Handy–Bessis bounds for the well 0.1 exp(x) + exp(−x)

A particle on the whole line has H = ½p² + V, with V = 0.1 exp(x) + exp(−x) and ħ = m = 1. Bound the lowest level, E₀.

Bounds are rounded outwards (lower ones down, upper ones up). Widths and widening factors come from the printed numbers.

In z = eˣ the potential is 0.1z + z⁻¹, and a prime is d/dx = z d/dz. The lowest state has no node, so μₜ = ∫zᵗψ dx are the moments of a positive measure. For a test function h, (H − E)h = R with
  R = −0.5h″ + (0.1z + z⁻¹ − E)h.
At E = E₀, ∫Rψ dx = 0. Taking h = zᵗ for any integer t gives
  0.1μₜ₊₁ − [0.5t² + E]μₜ + μₜ₋₁ = 0
With μ₀ = 1, in terms of E and μ₁,
  μ₋₁ = E − 0.1μ₁
  μ₋₂ = −0.1 + 0.5E + E² − 0.05μ₁ − 0.1Eμ₁
  μ₂ = −10 + 5μ₁ + 10Eμ₁
  μ₋₃ = −0.2 + 0.8E + 2.5E² + E³ − 0.09μ₁ − 0.25Eμ₁ − 0.1E²μ₁
  μ₃ = −200 − 100E + 90μ₁ + 250Eμ₁ + 100E²μ₁

Their Hankel matrix must be positive, also when weighted by z. Where that fails, some h has R > 0, which the integral above forbids at E₀. At E = 0.8,
  h = z⁴ + 50000z² − 2660000z + 64600000 − 46000000z⁻¹ + 17000000z⁻² − 2000000z⁻³ + 100000z⁻⁴
  h″ = 16z⁴ + 200000z² − 2660000z − 46000000z⁻¹ + 68000000z⁻² − 18000000z⁻³ + 1600000z⁻⁴
  R = 0.1z⁵ − 8.8z⁴ + 5001z³ − 406000z² + 9968000z − 58940000 + 126100000z⁻¹ − 93800000z⁻² + 27610000z⁻³ − 2880000z⁻⁴ + 100000z⁻⁵
R is positive for z > 0, with minimum 19000 at z ≈ 3.13. As h > 0 too, the local energy E + R/h exceeds E, and E₀ > 0.8 (Barta).
The table has the best bounds found as more moments are used, each with an exactly checked h. Diagonalization guides the search for E. The interval's width is relative to the first excitation energy, E₁ − E₀ ≈ 0.906.

moments | matrix size | E₀ | width | seconds
z⁻¹ to z | 2 | ≥ 0.63 | — | 0.03
z⁻² to z² | 3 | ≥ 0.63 | — | 0.03
z⁻³ to z³ | 4 | ≥ 0.77 | — | 0.04
z⁻⁴ to z⁴ | 5 | [0.77, 2.74] | 2.2 | 0.06
z⁻⁵ to z⁵ | 6 | [0.85, 2.74] | 2.1 | 0.06
z⁻⁶ to z⁶ | 7 | [0.85, 1.63] | 0.86 | 0.08
z⁻⁷ to z⁷ | 8 | [0.90, 1.63] | 0.81 | 0.09
z⁻⁸ to z⁸ | 9 | [0.90, 1.37] | 0.52 | 0.1
z⁻¹⁰ to z¹⁰ | 11 | [0.93, 1.26] | 0.36 | 0.1
z⁻¹² to z¹² | 13 | [0.96, 1.21] | 0.28 | 0.2
z⁻¹⁴ to z¹⁴ | 15 | [0.97, 1.17] | 0.22 | 0.3
z⁻¹⁶ to z¹⁶ | 17 | [0.99, 1.15] | 0.18 | 0.4

With moments from z⁻¹⁶ to z¹⁶: leaving out the matrix weighted by z widens the interval to [0.78, 1.15], by a factor of 2.3.